Barta bounds for the 4dσ level of NeLi¹²⁺ at R = 2.5

An electron in ℝ³ has H = −½Δ − 10/r_A − 3/r_B in atomic units, with A and B fixed 2.5 apart. With ξ = (r_A+r_B)/2.5 and η = (r_B−r_A)/2.5, 4dσ is f(ξ)g(η), where f has one node and g has 2 nodes. We enclose its energy E without any integral.

Bounds are rounded outwards (lower ones down, upper ones up). Gaps come from the printed bounds.

For E = −(8/25)p², 2r_Ar_B(H−E) acts on fg as the sum of
X = −(ξ²−1)∂² − 2ξ∂ + p²(ξ²−1) − 32.5ξ and Y = −(1−η²)∂² + 2η∂ + p²(1−η²) − 17.5η.
X's second eigenvalue α and Y's third β grow with p and cancel at 4dσ, so α + β ≥ 0 at some p proves E ≥ −(8/25)p². Barta's inequality, applied between the nodes, keeps them within the ranges of Xf/f and Yg/g for trial functions with the right numbers of nodes. These ratios have poles unless Xf and Yg vanish at the nodes.

From below, take p = 3.8, t = (ξ−1)/(ξ+1) in [0,1), and f = (ξ+1)^(3.277) e^(−3.8ξ)h(t). Then Xf/f has the term (7.6×4.277 − 32.5)ξ ≥ 0.0052, and the rest is −28.1822 − 10.7387t − [t(1−t)²h″ + (1 − 10.646t − 5.554t²)h′]/h. Put h = (t−0.0941)exp(∫v dt) with v ≈ 0.3300, which makes Xf vanish at 0.0941. That makes the rest
−17.8852 − 0.5225t + 1.3906t² − 0.1089t³,
whose turning and end values are −17.8852 at t = 0, −17.9350 at 0.19 and −17.1260 at 1. Adding the ξ term's 0.0052, α ≥ −17.930.
Put g = (η−0.532)(η−0.919)exp(∫v dη) with v = ℓ + (η−0.532)(η−0.919)(−0.821), where ℓ ≈ 3.3228 + 0.0060η has the least degree that makes Yg vanish at 0.532 and 0.919. Then Yg/g = 14.44 − 17.5η − 14.44η² − (1−η²)(9.7318 + 5.3534η − 3.3635η² − 1.9659η³ + 0.6740η⁴) + 2η(2.9214 + 1.1973η − 0.821η²) − (−13.2497 − 16.5926η − 2.4066η² + 3.284η³), the last bracket coming from differentiating the factor (η−0.532)(η−0.919). That is
17.9579 − 0.4180η + 3.4564η² + 2.3934η³ − 4.0375η⁴ − 1.9659η⁵ + 0.6740η⁶,
whose turning and end values are 18.0414 at η = −1, 18.5975 at −0.61, 17.9457 at 0.06, 18.9749 at 0.74 and 18.0602 at 1. So β ≥ 17.945, α + β ≥ 0.015, and E ≥ −(8/25)(3.8)² ≥ −4.621. Here and below, coefficients are shown rounded, but each step and value uses the exact ones.

From above, take p = 3.748, and f = (ξ+1)^(3.3356) e^(−3.748ξ)h(t). Then Xf/f has the term (7.496×4.3356 − 32.5)ξ ≤ −0.0003424, and the rest is −28.3393 − 11.1262t − [t(1−t)²h″ + (1 − 10.3208t − 5.6712t²)h′]/h. Put h = (t−0.09646)exp(∫v dt) with v ≈ 0.3068, which makes Xf vanish at 0.09646. That makes the rest
−18.2790 − 1.2154t + 1.3143t² − 0.0941t³,
whose turning and end values are −18.2790 at t = 0, −18.5701 at 0.49 and −18.2742 at 1. Adding the ξ term's −0.0003424, α ≤ −18.274.
Put g = (η−0.5252)(η−0.9187)exp(∫v dη) with v = ℓ + (η−0.5252)(η−0.9187)(−0.3431), where ℓ ≈ 3.1576 + 0.2074η has the least degree that makes Yg vanish at 0.5252 and 0.9187. Then Yg/g = 14.0475 − 17.5η − 14.0475η² − (1−η²)(9.6552 + 3.5197η − 1.5592η² − 0.4823η³ + 0.1177η⁴) + 2η(2.9921 + 0.7028η − 0.3431η²) − (−13.7626 − 14.6018η − 1.8206η² + 1.3724η³)
= 18.1548 − 0.4337η + 0.3931η² + 1.9434η³ − 1.6769η⁴ − 0.4823η⁵ + 0.1177η⁶,
whose turning and end values are 15.9615 at η = −1, 18.2556 at −0.30, 18.0943 at 0.24, 18.2465 at 0.75 and 18.0161 at 1. So β ≤ 18.256, α + β ≤ −0.018, and E ≤ −(8/25)(3.748)² ≤ −4.495.

At p = 3.8, α's floor −17.930 becomes −29.37 with the node 0.0941 at 0.0841 and −19.58 with the node 0.0941 at 0.1041. At p = 3.8, β's floor 17.945 becomes 13.63 with the node 0.532 at 0.482, 5.44 with the node 0.532 at 0.582, −70.09 with the node 0.919 at 0.869, −442.50 with the node 0.919 at 0.969 and 13.21 without the coefficient −0.821. Without (ξ+1)^(3.277), Xf/f would fall like −24.9ξ and give no bound.

Tuning p, the nodes and the polynomials in the two exponents, of the listed degrees in t and η, gives these bounds on E. It starts from a fit to the finite-difference results below. The slack is how far the floors lie under α and β at the true p.
degrees | lower | upper | gap/(−E) | slack under α, β | time
1, 2 | −4.86 | −4.46 | 8.8% | 0.02, 2 | 0.1 s
1, 3 | −4.62 | −4.49 | 2.9% | 0.02, 0.3 | 0.1 s
2, 4 | −4.565 | −4.548 | 0.37% | 0.004, 0.04 | 0.1 s
2, 5 | −4.5615 | −4.5525 | 0.20% | 0.004, 0.02 | 0.2 s
3, 6 | −4.5596 | −4.5541 | 0.12% | 3×10⁻⁵, 0.02 | 0.2 s
4, 8 | −4.55714 | −4.55687 | 0.0059% | 4×10⁻⁶, 0.0009 | 0.2 s
5, 10 | −4.557041 | −4.556954 | 0.0019% | <10⁻⁶, 0.0003 | 0.2 s

Finite differences, uncertified, give E ≈ −4.55700 and α = −β ≈ −18.17, with f vanishing at t ≈ 0.096 and g vanishing at η ≈ 0.524 and 0.919.